Certified correlations of the spin-½ Heisenberg cross-coupled ladder

Each cell n ∈ ℤ has spins aₙ and bₙ of length ½ (ħ = 1), and

H = Σₙ [aₙ·aₙ₊₁ + bₙ·bₙ₊₁ + 0.5 aₙ·bₙ + 0.25 (aₙ·bₙ₊₁ + bₙ·aₙ₊₁)].

Bound the mean of O = aₙ·aₙ₊₂, averaged over n, in every ground state, and then other correlations.

Bounds, including those on probabilities, are rounded outwards (lower ones down, upper ones up). Widths and probabilities come from the printed bounds.

The spectrum of O runs from −0.75 to 0.25. A matrix-product state of bond dimension χ = 48 has energy at most U = −0.8923 per cell. A ground state of H is a trial state for H + tΣₙO, so if that operator's energy is at least L(t), then t⟨O⟩ ≥ L(t) − U.

For t = 0.5, that operator is the sum of the translates of

K = 0.5 a₁·a₂ + 0.5 a₂·a₃ + 0.5 b₁·b₂ + 0.5 b₂·b₃ + 0.1 a₁·b₁ + 0.3 a₂·b₂ + 0.1 a₃·b₃ + 0.16 a₁·b₂ + 0.09 a₂·b₃ + 0.08 b₁·a₂ + 0.17 b₂·a₃ + 0.5 a₁·a₃.

The sectors of K begin at −0.8951 for total spin 0, −0.892 for 1, −0.172 for 2 and 0.875 for 3. So ⟨O⟩ ≥ (−0.896 + 0.8923)/0.5 ≥ −0.008.

Averaged over translations, any state's density matrix on the consecutive sites a₁, b₁, a₂, b₂, a₃, b₃, a₄, b₄, a₅, b₅ (written a₁…b₅) has equal marginals on its first and last eight spins. Minimizing the energy over all such matrices, at round values of t picked with hindsight from the optimization below, gives:

t | L(t) | ⟨O⟩
−20 | −5.887 | ≤ 0.250
−10 | −3.390 | ≤ 0.250
−5 | −2.145 | ≤ 0.251
0.2 | −0.8988 | ≥ −0.033
0.5 | −0.851 | ≥ 0.082
1 | −1.016 | ≥ −0.124

With t optimized for each side, and shown rounded, the interval closes as follows. Each row rests on separate certificates, which are not printed. At infinite t, H drops out, which leaves a bound on O alone, such as an end of its spectrum. Widths are fractions of the operator's spectral range.

best cluster tried of each length, by L(0) | L(0) | best t (lower, upper) | ⟨O⟩ | width | time
a₁…a₃ | −1.25001 | 0.50, −∞ | −0.466 to 0.25 | 72% | 0.03 s
a₁…b₃ | −1.004 | 0.484, −∞ | 0.017 to 0.25 | 23% | 0.04 s
a₁…a₄ | −1.004 | 0.491, −∞ | 0.021 to 0.25 | 23% | 0.05 s
a₁…b₄ | −1.004 | 0.492, −∞ | 0.021 to 0.25 | 23% | 0.08 s
a₁…a₅ | −0.968 | 0.489, −∞ | 0.025 to 0.25 | 23% | 0.2 s
a₁…b₅ | −0.939 | 0.492, −13 | 0.087 to 0.25 | 16% | 0.7 s

Without any U, a₁…b₅ allows −0.501 to 0.25; with U = −0.49999 (χ = 1), −0.494 to 0.25; with U = −0.694 (χ = 2), −0.296 to 0.25; with U = −0.864 (χ = 4), 0.029 to 0.25; with U = −0.879 (χ = 8), 0.060 to 0.25.

The same method bounds other means. The last two columns, from the density matrix that gives L(0) and from the trial state, are uncertified.

operator | spectral range | proved on a₁…b₅ | width | at L(0) | trial state
aₙ·aₙ₊₁ | 1 | −0.468 to −0.407 | 6.1% | −0.464 | −0.436
aₙ·bₙ | 1 | −0.340 to 0.187 | 53% | −0.039 | −0.120
aₙ·bₙ₊₁ | 1 | −0.236 to 0.215 | 45% | 0.019 | 0.081
bₙ·aₙ₊₂ | 1 | −0.246 to 0.186 | 43% | −0.008 | −0.060
aₙ·aₙ₊₂ | 1 | 0.087 to 0.25 | 16% | 0.206 | 0.176
aₙ·bₙ₊₂ | 1 | −0.246 to 0.186 | 43% | −0.008 | −0.061
bₙ·aₙ₊₃ | 1 | −0.225 to 0.226 | 45% | 0.012 | 0.054
aₙ·aₙ₊₃ | 1 | −0.407 to −0.024 | 38% | −0.231 | −0.143
aₙ·bₙ₊₃ | 1 | −0.225 to 0.226 | 45% | 0.012 | 0.054

These averages over n have consequences. The spins aₙ and aₙ₊₁ are entangled for at least some n, as −0.407 < −0.25, the limit for separable states, and form a singlet with mean probability 65.7 to 71.8%. The signs of ⟨aₙ·bₙ⟩, ⟨aₙ·bₙ₊₁⟩, ⟨bₙ·aₙ₊₂⟩, ⟨aₙ·bₙ₊₂⟩, ⟨bₙ·aₙ₊₃⟩ and ⟨aₙ·bₙ₊₃⟩ stay open.